Covering a molecule with small reduced density matrices: 6 electrons in 6 orbitals of the molecule [CH3][GeH]([CH3])[NH2] with its C1–Ge–N–H12 dihedral at 30°

The molecule C₂H₉GeN (SMILES [CH3][GeH]([CH3])[NH2], with its heavy atoms numbered from the left), turned about its Ge–N bond so that the dihedral C1–Ge–N–H12 is 30° (from 57°). Bond lengths in Å: C1–Ge 1.99; Ge–N 1.83; Ge–H8 1.51. We keep 6 electrons in 6 localized RHF/def2-SVP orbitals, and freeze the other 54. Filled in the mean field: 1 = σ(Ge–N), 2 = σ(C1–Ge), 3 = σ(Ge–H8). Empty: 4 = σ*(C1–Ge), 5 = σ*(Ge–N), 6 = σ*(Ge–H8).

H = Σ h_pq E_pq + ½ Σ (pq|rs)(E_pq E_rs − δ_qr E_ps), where E_pq = a_p†a_q + b_p†b_q, and a and b annihilate up and down electrons. Our bounds are for this finite model, defined by these rounded integrals, with h_pq = h_qp, (pq|rs) = (qp|rs) = (rs|pq) and all others zero. Repulsion integrals under 10 were replaced by their mean field. All energies are in millihartree.
h11 = −2439, h22 = −2163, h33 = −2168, h44 = −1542, h55 = −1589, h66 = −1540, h12 = −55, h13 = −84, h14 = 18, h15 = −17, h16 = −24, h23 = −72, h24 = 112, h25 = −33, h26 = −46, h34 = 63, h35 = −45, h36 = −81, h45 = 56, h46 = 69, h56 = −38
(11|11) = 691, (11|22) = 254, (11|33) = 266, (11|44) = 288, (11|55) = 468, (11|66) = 299, (22|22) = 574, (22|33) = 260, (22|44) = 466, (22|55) = 295, (22|66) = 283, (33|33) = 580, (33|44) = 277, (33|55) = 302, (33|66) = 489, (44|44) = 426, (44|55) = 307, (44|66) = 295, (55|55) = 401, (55|66) = 317, (66|66) = 457
(14|14) = 12, (15|15) = 100, (16|16) = 13, (24|24) = 106, (25|25) = 15, (26|26) = 14, (34|34) = 14, (35|35) = 20, (36|36) = 111, (45|45) = 24, (46|46) = 20, (56|56) = 26
(11|13) = 12, (11|14) = 28, (11|15) = −116, (11|16) = −25, (11|24) = −48, (11|25) = 28, (11|35) = 33, (11|36) = 40, (11|45) = −47, (11|46) = 12, (11|56) = 56, (22|14) = −28, (22|15) = 34, (22|24) = 67, (22|26) = −14, (22|34) = −32, (22|35) = −11, (22|36) = 40, (22|46) = −32, (22|56) = −16, (33|15) = 33, (33|16) = 30, (33|24) = −42, (33|25) = −11, (33|26) = 36, (33|36) = −79, (33|45) = 16, (33|46) = −11, (44|14) = −19, (44|15) = 28, (44|24) = 44, (44|26) = −10, (44|34) = −18, (44|36) = 39, (44|46) = −18, (55|14) = 10, (55|15) = −41, (55|24) = −44, (55|36) = 40, (55|45) = −17, (55|56) = 21, (66|15) = 26, (66|16) = 22, (66|24) = −42, (66|26) = 26, (66|36) = −58
(12|24) = −10, (13|36) = 10, (14|15) = −20, (15|16) = 22, (15|45) = 12, (15|56) = −16, (23|36) = 12, (24|26) = −16, (24|46) = −12, (25|45) = −17, (34|46) = 14, (35|56) = 19

We want to raise a lower bound on the energy E of the lowest singlet by treating small clusters of orbitals exactly. Which clusters should they be, and how much does it matter that they agree where they overlap? The variational 2-RDM (two-electron reduced density matrix) lower bound, or bootstrap, is a semidefinite program. Its unknowns are the one- and two-body moments (expectation values), and it minimizes ⟨H⟩ under conditions that the true state meets. The moments that it finds, the minimizer, need not be those of any state. They can be taken real, and averaged over spin rotations. We start with the sum rules ⟨N⟩ = 6, ⟨E_pq N⟩ = 6⟨E_pq⟩ and ⟨S²⟩ = 0, and with ⟨O†O⟩ ≥ 0 for every O that removes two electrons (the P condition), adds two (Q) or moves one (G). At each step we try several further conditions, and keep the cheapest that gains at least three quarters as much as the best.

For orbital 1, say, α1 = a1†a1, β1 = b1†b1, α1′ = 1 − α1, n1 = E11, m1 = 2 − n1, S1 is its spin, and z1, s1 and d1 project on zero, single and double occupation. A configuration lists the number of electrons in each orbital. The upper bound comes from a trial state, here the lowest singlet eigenvector, at −8602.297. Its main configurations, with their weights rounded down, are 222000 97.9%, 202200 0.73%, 220002 0.71%, 022020 0.39%, 202101 0.04%, 022110 0.03%. Numbers are computed in floating point unless they are called proved. Proved bounds are rounded outwards. Unproved energies and gains can be off by 1 in their last digit, as we round them so that they add up. Working uses the printed numbers, an expectation value given without working uses the unrounded moments, and a 0 may be a small number rounded.

Step 1. P, Q and G give −8603.667, which leaves a gap of 1.370. We show a few of the moments, rounded, in units of 10⁻⁴. We mostly pick ones that differ a lot from the trial state's, or that a test below depends on.
moment | meaning | trial state | minimizer
d4 | σ*(C1–Ge) doubly occupied | 76 | 83
m2n5 | holes in σ(C1–Ge) times electrons in σ*(Ge–N) | 4 | 109
m3n5 | holes in σ(Ge–H8) times electrons in σ*(Ge–N) | 7 | 106
n4n5 | electrons in σ*(C1–Ge) times electrons in σ*(Ge–N) | 5 | 109
E51² | a pair from σ(Ge–N) to σ*(Ge–N) | −1262 | −1338
E63² | a pair from σ(Ge–H8) to σ*(Ge–H8) | −1699 | −1751
E65n4 | an electron from σ*(Ge–N) to σ*(Ge–H8), times electrons in σ*(C1–Ge) | 0 | −32
Against the trial state, the minimizer changes the terms of H that move no electrons by +2.42. Among the others, it saves most on moving a pair from σ(Ge–N) to σ*(Ge–N) (−0.76), then a pair from σ(Ge–H8) to σ*(Ge–H8) (−0.58), then a pair from σ(C1–Ge) to σ*(C1–Ge) (−0.57).
With K = n4 + n5 + n6 electrons excited, ⟨K(K − 1)⟩/⟨K⟩ would be 1 for double excitations alone. It is 1.02 in the trial state and 2.16 in the minimizer, whose excitations come in larger bunches.

Erdahl's T1 condition is ⟨O†O + OO†⟩ ≥ 0 for any sum O of products of three annihilators. The three-body terms cancel. T2 is like T1, but for products of a creator followed by two annihilators. The negative eigenvalues of the whole T1 matrix, over spin orbitals, add up to −765 in those units, with most weight on products of the orbitals 136 (7%), 245 (6%), 356 (6%) and 124 (6%). Those of T2 add up to −3247, led by 4†25 (3%), 6†35 (2%), 2†36 (2%) and 1†36 (2%).

To find the numbered tests, we scan thousands of simple inequalities at the minimizer, and pick a few that it breaks, favouring short ones with a large estimated gain.

(1) This tests the amplitude for moving an electron from σ*(C1–Ge) to σ*(Ge–H8) with the T2 operators u = b4†a4a5, v = b4†a4a6 and w = b4†a5a6, writing (u,v) for ⟨u†v + vu†⟩.
(u,u) = ⟨α4β4′α5 + α4′β4α5′⟩ = ⟨½ n4 − d4 + ⅔ S4·S5⟩ = ½(172) − 83 + ⅔(−2) ≈ 1.7
(v,v) = ⟨α4β4′α6 + α4′β4α6′⟩ = ⟨½ n4 − d4 + ⅔ S4·S6⟩ = ½(172) − 83 + ⅔(−2) ≈ 1.7
(w,w) = ⟨β4′α5α6 + β4α5′α6′⟩ = ⟨½ n4 − ¼ n4n5 − ¼ n4n6 + ¼ n5n6 + ⅓ S4·S5 + ⅓ S4·S6 + ⅓ S5·S6⟩ = ½(172) − ¼(109) − ¼(65) + ¼(98) + ⅓(−2) + ⅓(−2) + ⅓(−2) = 65
(u,v) = ⟨a6†a5α4 − a6†a5β4⟩ = ⟨−⅙ E65n4 − ⅓ E45E64⟩ = −⅙(−32) − ⅓(13) = 1
(u,w) = ⟨a6†a4β4 − a6†a4α5⟩ = ⟨½ n4E64 − ⅙ E64n5 + ⅙ E54E65⟩ = ½(−19) − ⅙(44) + ⅙(−36) ≈ −22.8
(v,w) = ⟨−a5†a4β4 + a5†a4α6⟩ = ⟨−½ n4E54 + ⅙ E54n6 − ⅙ E64E56⟩ = −½(−7) + ⅙(21) − ⅙(−6) = 8
For O = 4u − 2v + w, (O,O) = 16(1.7) + 4(1.7) + 65 − 16(1) + 8(−22.8) − 4(8) ≈ −131, which is impossible. The trial state gives 17.4.

We can ask that a few orbitals have a positive reduced density matrix, with only the electron numbers and spins that the other orbitals can complete. Its higher moments are new unknowns, shared with any other condition on those orbitals.
A condition's cost is its number of Lagrange multipliers: one for an equation or inequality, and r(r + 1)/2 for each spin block with r rows, which makes 2034 for P, Q and G. Its least eigenvalue is that of its matrix at the current minimizer, in the moments' units, with a row for each distinct product of operators. Its gain is the rise in the bound when we add it and solve again. A density matrix has a row for each allowed state. Higher moments are chosen to make the least eigenvalue as large as possible, even where kept conditions share them.
We rank the small sets of orbitals by an estimate of their gain, and try the leading ones and a few others.
condition | cost | least eigenvalue | gain
density matrix of {1,4,6} | 105 | −1.6 | 0.087
density matrix of {1,5,6} | 105 | −1.5 | 0.168
density matrix of {2,3,5} | 105 | −1.3 | 0.105
density matrix of {4,5,6} | 105 | −1.8 | 0.180
We keep the density matrix of {4,5,6}, and the gap falls to 1.190.

T2′ extends T2 by letting each of its two squares add its own single annihilators, on any of the same orbitals, to O. Braces limit O to some orbitals. Doublet or quartet limits O to that spin. Occupation probabilities are only the diagonal of a density matrix: each pattern of up and down electrons on the orbitals gets a nonnegative probability. Three-positivity is ⟨O†O⟩ ≥ 0 for every O with terms of degree one and three, with the three-body moments as new unknowns.
How much of that density matrix was needed? Each of these follows from it, and is tried in its place.
condition | cost | least eigenvalue | gain | part of its gain
occupation probabilities of {4,5,6} | 36 | −0.01 | 0.001 | 1%
T1 on {4,5,6} | 37 | 9826 | 0.000 | 0%
quartet T2 on {4,5,6} | 45 | −17 | 0.174 | 97%
density matrices of {4,5}, {4,6} and {5,6} | 45 | −0.47 | 0.011 | 6%
T2′ on {4,5,6} | 606 | −17 | 0.174 | 97%
T1 on {4,5,6} plus T2′ on {4,5,6} | 643 | – | 0.174 | 97%
three-positivity on {4,5,6} | 1094 | −8.8 | 0.177 | 98%

Step 2.
moment | meaning | trial state | minimizer
d5 | σ*(Ge–N) doubly occupied | 42 | 53
m2n5 | holes in σ(C1–Ge) times electrons in σ*(Ge–N) | 4 | 132
m3n5 | holes in σ(Ge–H8) times electrons in σ*(Ge–N) | 7 | 127
E63² | a pair from σ(Ge–H8) to σ*(Ge–H8) | −1699 | −1748
E53m2 | an electron from σ(Ge–H8) to σ*(Ge–N), times holes in σ(C1–Ge) | −4 | −86
⟨K(K − 1)⟩/⟨K⟩ is 2.51, against 1.02 in the trial state.

(2) This tests the amplitude for moving an electron from σ(C1–Ge) to σ*(Ge–N) with the T2′ operators u = b5†b3a5, v = b2†b3a5 and w = α2′a5.
(u,u) = ⟨β3α5β5′ + β3′α5′β5⟩ = ⟨½ n5 − d5 − ⅔ S3·S5⟩ = ½(111) − 53 − ⅔(0) = 2.5
(v,v) = ⟨β2′β3α5 + β2β3′α5′⟩ = ⟨½ m3 − ¼ m2m3 + ¼ m2n5 − ¼ m3n5 − ⅓ S2·S3 + ⅓ S2·S5 − ⅓ S3·S5⟩ = ½(165) − ¼(120) + ¼(132) − ¼(127) − ⅓(−1) + ⅓(0) − ⅓(0) ≈ 54
(w,w) = ⟨α2′α5 + α2′α5′⟩ = ⟨½ m2⟩ = ½(172) = 86
(u,v) = ⟨b5†b2β3′ − b5†b2α5⟩ = ⟨−½ E52n5 + ⅙ E52m3 + ⅙ E53E32⟩ = −½(3) + ⅙(−84) + ⅙(−48) = −23.5
(u,w) = ⟨b5†b3α2′⟩ = ⟨⅓ E53m2 − ⅙ E52E23⟩ = ⅓(−86) − ⅙(−48) ≈ −20.7
(v,w) = ⟨b3†b2α2′⟩ = ⟨½ E32m2⟩ = ½(8) = 4
For O = 4u + v + w, (O,O) = 16(2.5) + 54 + 86 + 8(−23.5) + 8(−20.7) + 2(4) ≈ −166, which is impossible. The trial state gives 215.

An independent density matrix keeps its higher moments to itself, which matters only if it has two or more orbitals in common with another.
condition | cost | least eigenvalue | gain if independent | gain
density matrix of {1,2,6} | 105 | −0.42 | – | 0.008
density matrix of {1,5,6} | 105 | −2.3 | 0.258 | 0.282
density matrix of {2,3,5} | 105 | −2.1 | – | 0.219
density matrix of {3,5,6} | 105 | −2.4 | 0.302 | 0.329
We keep the density matrix of {3,5,6}, and the gap falls to 0.861.

Step 3.
moment | meaning | trial state | minimizer
m2m3 | holes in σ(C1–Ge) times holes in σ(Ge–H8) | 4 | 77
m2n5 | holes in σ(C1–Ge) times electrons in σ*(Ge–N) | 4 | 88
m3n4 | holes in σ(Ge–H8) times electrons in σ*(C1–Ge) | 6 | 86
m3n6 | holes in σ(Ge–H8) times electrons in σ*(Ge–H8) | 294 | 316
E63² | a pair from σ(Ge–H8) to σ*(Ge–H8) | −1699 | −1734
⟨K(K − 1)⟩/⟨K⟩ is 1.79, against 1.02 in the trial state.

The negative eigenvalues of T1 add up to −421, led by 234 (9%), 156 (9%), 124 (7%) and 145 (7%). Those of T2 add up to −1714, led by 2†36 (4%), 6†24 (4%), 4†24 (3%) and 1†24 (3%).

(3) This tests the amplitude for moving a pair from σ(C1–Ge) to σ(Ge–H8) with the T2 operators u = b2†a3a6, v = b6†a3a6 and w = b3†a2a6.
(u,u) = ⟨β2′α3α6 + β2α3′α6′⟩ = ⟨½ m3 − ¼ m2m3 + ¼ m2n6 − ¼ m3n6 + ⅓ S2·S3 + ⅓ S2·S6 + ⅓ S3·S6⟩ = ½(165) − ¼(77) + ¼(74) − ¼(316) + ⅓(−1) + ⅓(0) + ⅓(0) ≈ 2.4
(v,v) = ⟨α3α6β6′ + α3′α6′β6⟩ = ⟨½ n6 − d6 + ⅔ S3·S6⟩ = ½(167) − 80 + ⅔(0) = 3.5
(w,w) = ⟨α2β3′α6 + α2′β3α6′⟩ = ⟨½ m2 − ¼ m2m3 − ¼ m2n6 + ¼ m3n6 + ⅓ S2·S3 + ⅓ S2·S6 + ⅓ S3·S6⟩ = ½(170) − ¼(77) − ¼(74) + ¼(316) + ⅓(−1) + ⅓(0) + ⅓(0) ≈ 126
(u,v) = ⟨b6†b2α3′ − b6†b2α6⟩ = ⟨−½ E62n6 + ⅓ E62m3 − ⅙ E63E32⟩ = −½(−2) + ⅓(9) − ⅙(1) ≈ 3.8
(u,w) = ⟨−a3†b3†b2a2⟩ = ⟨−½ E32²⟩ = −½(54) = −27
(v,w) = ⟨−a2†b6†b3a3⟩ = ⟨−½ E23E63⟩ = −½(−2) = 1
For O = 5u − 3v + w, (O,O) = 25(2.4) + 9(3.5) + 126 − 30(3.8) + 10(−27) − 6(1) = −172.5, which is impossible. The trial state gives 156.

condition | cost | least eigenvalue | gain if independent | gain
density matrix of {1,5,6} | 105 | −0.32 | 0.028 | 0.037
density matrix of {2,3,5} | 105 | −0.74 | 0.059 | 0.063
density matrix of {2,3,6} | 105 | −0.94 | 0.090 | 0.096
density matrix of {2,4,6} | 105 | −1.0 | 0.087 | 0.100
density matrix of {3,4,5} | 105 | −0.41 | 0.018 | 0.028
The last addition has cut the gain of the density matrix of {1,5,6} from 0.282 to 0.037. We keep the density matrix of {2,4,6}, and the gap falls to 0.761.

Step 4.
moment | meaning | trial state | minimizer
m2n5 | holes in σ(C1–Ge) times electrons in σ*(Ge–N) | 4 | 90
m3n4 | holes in σ(Ge–H8) times electrons in σ*(C1–Ge) | 6 | 45
m3n6 | holes in σ(Ge–H8) times electrons in σ*(Ge–H8) | 294 | 315
n4n5 | electrons in σ*(C1–Ge) times electrons in σ*(Ge–N) | 5 | 87
E63² | a pair from σ(Ge–H8) to σ*(Ge–H8) | −1699 | −1730
Against the trial state, the minimizer changes the terms of H that move no electrons by +1.76. Among the others, it saves most on moving a pair from σ(Ge–H8) to σ*(Ge–H8) (−0.34), then a pair from σ(Ge–N) to σ*(Ge–N) (−0.27), then a pair from σ(C1–Ge) to σ*(C1–Ge) (−0.25).
⟨K(K − 1)⟩/⟨K⟩ is 1.55, against 1.02 in the trial state.

(4) An odd number of electrons in σ(Ge–H8), σ*(C1–Ge) and σ*(Ge–H8) leaves a net spin. With Y = m3 − n4 − n6 + 1 and T = S3 + S4 + S6, Y + 2Tz is odd, so its square is at least 1, and averaging over rotations gives 3Y² + 4T² ≥ 3.
⟨Y²⟩ = ⟨1 + 3 m3 − n4 − n6 + 2 z3 + 2 d4 + 2 d6 − 2 m3n4 − 2 m3n6 + 2 n4n6⟩ = 10000 + 3(164) − 169 − 167 + 2(80) + 2(81) + 2(79) − 2(45) − 2(315) + 2(21) = 9958
⟨T²⟩ = ⟨¾ s3 + ¾ s4 + ¾ s6 + 2 S3·S4 + 2 S3·S6 + 2 S4·S6⟩ = ¾(5) + ¾(7) + ¾(8) + 2(0) + 2(0) + 2(−3) = 9
⟨3Y² + 4T² − 3⟩ = 3(9958) + 4(9) − 30000 = −90, which is impossible. The trial state gives 35.

condition | cost | least eigenvalue | gain if independent | gain
density matrix of {1,4,5} | 105 | −1.2 | 0.086 | 0.104
density matrix of {2,3,4} | 105 | −0.43 | 0.058 | 0.069
density matrix of {2,3,5} | 105 | −0.73 | 0.070 | 0.079
density matrix of {2,3,6} | 105 | −0.53 | 0.076 | 0.089
density matrix of {3,4,6} | 105 | −0.40 | 0.066 | 0.074
We keep the density matrix of {1,4,5}, and the gap falls to 0.657.

Step 5. The unit is now 10⁻⁵.
moment | meaning | trial state | minimizer
z2 | σ(C1–Ge) empty | 793 | 827
m2m3 | holes in σ(C1–Ge) times holes in σ(Ge–H8) | 37 | 275
m2n5 | holes in σ(C1–Ge) times electrons in σ*(Ge–N) | 43 | 314
E32 | an electron from σ(C1–Ge) to σ(Ge–H8) | 204 | 292
E63² | a pair from σ(Ge–H8) to σ*(Ge–H8) | −16991 | −17272
⟨K(K − 1)⟩/⟨K⟩ is 1.28, against 1.02 in the trial state.

The negative eigenvalues of T1 add up to −2338, led by 245 (9%), 136 (8%), 236 (7%) and 145 (7%). Those of T2 add up to −8459, led by 2†36 (4%), 1†36 (4%), 1†24 (4%) and 4†36 (3%).

(5) This tests the amplitude for moving an electron from σ(C1–Ge) to σ(Ge–H8) with the T2 operators u = b2†a2a3, v = b3†a2a3 and w = b2†a3a5.
(u,u) = ⟨α2β2′α3 + α2′β2α3′⟩ = ⟨½ m2 − z2 + ⅔ S2·S3⟩ = 7
(v,v) = ⟨α2α3β3′ + α2′α3′β3⟩ = ⟨½ m3 − z3 + ⅔ S2·S3⟩ = 14
(w,w) = ⟨β2′α3α5 + β2α3′α5′⟩ = ⟨½ m3 − ¼ m2m3 + ¼ m2n5 − ¼ m3n5 + ⅓ S2·S3 + ⅓ S2·S5 + ⅓ S3·S5⟩ = 751
(u,v) = ⟨−b3†b2 + b3†b2α2′ + b3†b2α3′⟩ = ⟨−½ E32 + ½ m3E32 + ½ E32m2⟩ = −22
(u,w) = ⟨−a5†a2β2′ + a5†a2α3′⟩ = ⟨−½ E52m2 + ⅙ E52m3 + ⅙ E53E32⟩ = −97
(v,w) = ⟨a5†b3†b2a2⟩ = ⟨½ E32E52⟩ = −1
For O = 8u + 5v + w, (O,O) = 64(7) + 25(14) + 751 + 80(−22) + 16(−97) + 10(−1) = −1773, which is impossible. The trial state gives 1015.

condition | cost | least eigenvalue | gain if independent | gain
density matrix of {1,2,5} | 105 | −0.26 | 0.000 | 0.001
density matrix of {1,5,6} | 105 | −3.5 | 0.046 | 0.058
density matrix of {2,3,5} | 105 | −4.4 | 0.045 | 0.054
density matrix of {2,3,6} | 105 | −2.5 | 0.040 | 0.049
We keep the density matrix of {1,5,6}, and the gap falls to 0.599.

These five additions cost 525. Leaving out each addition in turn would lose 0.151, 0.054, 0.135, 0.108 and 0.058. For comparison, P, Q and G would leave 0.370 with the density matrices of all triples at a cost of 2100, or 0.180 with all of T1 at a cost of 2695, or 0.004 with all of T2′ at a cost of 30201.

For the conditions that we kept, the Lagrange multipliers write H as a constant plus terms with nonnegative expectation values (a sum-of-squares certificate, too long to print). Rounding them and the trial state, checking in exact arithmetic and rounding the result outwards proves −8602.897 ≤ E ≤ −8602.296.
Evaluating the certificate in the trial state shows where the remaining gap is, rounded so as to add up: 0.060 in P, 0.118 in Q, 0.219 in G, 0.018 in the density matrix of {4,5,6}, 0.055 in the density matrix of {3,5,6}, 0.056 in the density matrix of {2,4,6}, 0.036 in the density matrix of {1,4,5} and 0.037 in the density matrix of {1,5,6}.